Boundary terms in a cluster bound for the infinite-U Hubbard model on a chain with hexagons and six sites per cell at n = 2/3

Spin-½ electrons move on an infinite one-dimensional lattice with sites A, B, C, D, E and F in each cell, and the operators c are projected so that no site is doubly occupied. Each cell's bonds, with the far end's cell offset in brackets, are of three types:
  α: A–C
  β: A–D, B–C, A–B(1), C–D(1)
  γ: B–F, D–E
Coordination numbers are 3 for A, B, C and D, and 1 for E and F.

  H = −Σ_bonds t T_ij,

with T_ij = Σ_σ (c†_iσ c_jσ + h.c.) and n_i = n_i↑ + n_i↓. Here t = 1. There are n = 2/3 electrons per site, or 4 per cell, and e is the ground-state energy per site.

Take the cluster A0 C0 A1 B1 D1 E1, with sites numbered 1 to 6 in that order. Sites are named by position, so B1 is site B of cell 1. Which equalities between the means of equivalent operators raise its lower bound on e most, once the weights of H's own terms are optimized?

Bounds are rounded outwards (lower ones down, upper ones up). Gaps and percentages come from the printed numbers.

Averaging a ground state over the lattice's symmetries keeps its energy and gives equivalent terms equal means. The equivalent sites are A ~ C, B ~ D and E ~ F. So if a cluster operator h has the same total coefficient, for each type of term, as one cell of H − μ Σ n_i, then 6e − 4μ = ⟨h⟩, which is at least the lowest level λ of h over all sectors of particle number and Sᶻ. Each bound has its own best μ, and a cluster's means refer to a mixture of the lowest states of h with the right density. The cluster has the bonds α 12, β 14 25 35, γ 56. Equal weights give
  h = −T_12 − (4/3)(T_14 + T_25 + T_35) − 2 T_56 − μ[(2/3)(n_1 + n_2 + n_3) + (n_4 + n_5) + 2 n_6],
and e ≥ −0.7320 at μ ≈ 0.34. The largest sector has 90 states. Some of the means that should agree are (uncertified)
  T_14 0.809, T_25 0.472, T_35 0.561;
  n_1 0.494, n_2 0.730, n_3 0.813;
  n_4 0.665, n_5 0.490.
The optimized weights, at μ = 0.72, round to
  h = −T_12 − 0.33 T_14 − 2.22 T_25 − 1.45 T_35 − 2 T_56 − 0.44 n_1 − 0.85 n_2 − 0.15 n_3 + 0.07 n_4 − 1.51 n_5 − 1.44 n_6.
With 0, 1, 2, … electrons the lowest levels are about 0.00, −4.63, −6.34, −6.984, −6.983, −6.57, −4.32. The proved minimum gives e ≥ [−6.9844 + 0.72 × 4]/6 ≥ −0.6841. A separate certificate, not shown, has less rounded coefficients, and its own minimum over all particle numbers gives −0.6839.

Upper bounds come from trial states. Uncorrelated sites, filled at random, have energy 0. A Fermi sea with one fixed spin direction on each site (a net spin of 0.33 per site) gives e ≤ −0.5876. Matrix-product states of bond dimension 16, 40 and 100 give e ≤ −0.5917, −0.5952 and −0.5960. A gap is the distance from a lower bound to −0.5960, relative to the energy 0.5960 gained over the uncorrelated sites.

If operators O₁ and O₂ are equivalent in the lattice, a multiple of O₁ − O₂ may be added to h, and the best one forces ⟨O₁⟩ = ⟨O₂⟩. We write S_i for the spin at i and S_ij = ½ c†_i σ c_j + h.c. (σ being the Pauli matrices). For the five types of operator whose means disagree most, among simple ones on up to three orbitals, imposing just the most violated relation gives
  T_36 − T_26, with mean 0.347: e ≥ −0.6822;
  n_5 T_36 − n_5 T_26, with mean 0.344: e ≥ −0.6822;
  n_2 T_36 − n_3 T_26, with mean 0.320: e ≥ −0.6823;
  S_2·S_6 − S_3·S_6, with mean 0.292: e ≥ −0.6824;
  S_6·S_25 − S_6·S_35, with mean 0.276: e ≥ −0.6823.
Each step below makes such trials and keeps the best, reoptimizing all coefficients. An arrow is a translation, and ~ another symmetry.
step | O₁ | O₂ | their sites | ⟨O₁⟩, ⟨O₂⟩ before | both after | lower bound | its rise as a share of the starting gap
1 | n_5 T_36 | n_5 T_26 | D1 A1 E1 ~ D1 C0 E1 | 0.374, 0.030 | 0.222 | −0.6822 | 1.9%
2 | n_5 T_13 | n_4 T_13 | D1 A0 A1 ~ B1 A0 A1 | −0.215, −0.337 | −0.155 | −0.6812 | 1.1%
3 | n_3 T_15 | n_1 T_34 | A1 A0 D1 ~ A0 A1 B1 | 0.133, −0.235 | 0.073 | −0.6810 | 0.2%
4 | T_34 | T_24 | A1 B1 ~ C0 B1 | 0.042, −0.257 | 0.073 | −0.6806 | 0.5%
5 | n_1 T_24 | n_2 T_15 | A0 C0 B1 ~ C0 A0 D1 | −0.007, −0.094 | −0.041 | −0.6790 | 1.8%
6 | S_4·S_35 | S_5·S_14 | B1 A1 D1 ~ D1 A0 B1 | 0.078, −0.011 | −0.025 | −0.6784 | 0.7%
7 | n_3 T_14 | n_1 T_35 | A1 A0 B1 ~ A0 A1 D1 | 0.434, 0.364 | 0.386 | −0.6745 | 4.4%
8 | n_2 T_14 | n_1 T_25 | C0 A0 B1 ~ A0 C0 D1 | 0.434, 0.399 | 0.411 | −0.6730 | 1.7%
9 | S_3·S_45 | S_1·S_45 | A1 B1 D1 ~ A0 B1 D1 | 0.002, −0.035 | −0.030 | −0.6722 | 0.9%

At step 9 the largest mismatch, 0.068 between S_1·S_4 and S_3·S_5, would have gained almost nothing, against 0.0008 for the one kept.

Optimizing the weights of H's terms imposes 5 relations and gives −0.6839. Whole families add to that:
family | more relations | lower bound | share of that gap closed
+ n_k T_ij | 21 | −0.6712 | 14%
+ S_k·S_ij | 21 | −0.6747 | 10%
+ n_k n_i n_j | 6 | −0.6763 | 8.6%
+ n_i n_j | 5 | −0.6783 | 6.4%
+ n_k S_i·S_j | 21 | −0.6794 | 5.1%
+ S_i·S_j | 5 | −0.6819 | 2.3%
+ T_ij | 3 | −0.6822 | 1.9%
+ the families on up to two orbitals together | 13 | −0.6771 | 7.7%
+ the families on up to three orbitals together | 82 | −0.6682 | 18%
The single families' largest mismatches at the optimized weights are n_5 T_36 0.374 against n_5 T_26 0.030; S_6·S_25 −0.152 against S_6·S_35 −0.428; n_1 n_3 n_5 0.146 against n_1 n_3 n_4 0.099; n_1 n_5 0.348 against n_3 n_4 0.324; n_3 S_2·S_6 0.000 against n_2 S_3·S_6 −0.202; S_2·S_6 −0.058 against S_3·S_6 −0.350; T_36 0.451 against T_26 0.104.
The last row took 5 s from a warm start, and the nine chosen relations reach 75% of its gain over their starting point.

The gap 0.0722 of the best bound splits among the terms of H by the difference of their uncertified means:
term | coefficient per site | mean in the bound | in the best trial state | part of the gap
T_ij on α bonds | −1/6 | 0.528 | 0.414 | 0.019
T_ij on β bonds | −2/3 | 0.618 | 0.500 | 0.079
T_ij on γ bonds | −1/3 | 0.505 | 0.582 | −0.026

Result: −0.6682 ≤ e ≤ −0.5960, a gap of 12%. The lower bound comes from adding the families on up to three orbitals together, by a separate certificate that is not shown. The best mean-field energy found, −0.5876, is too high by 0.0084 to 0.0806.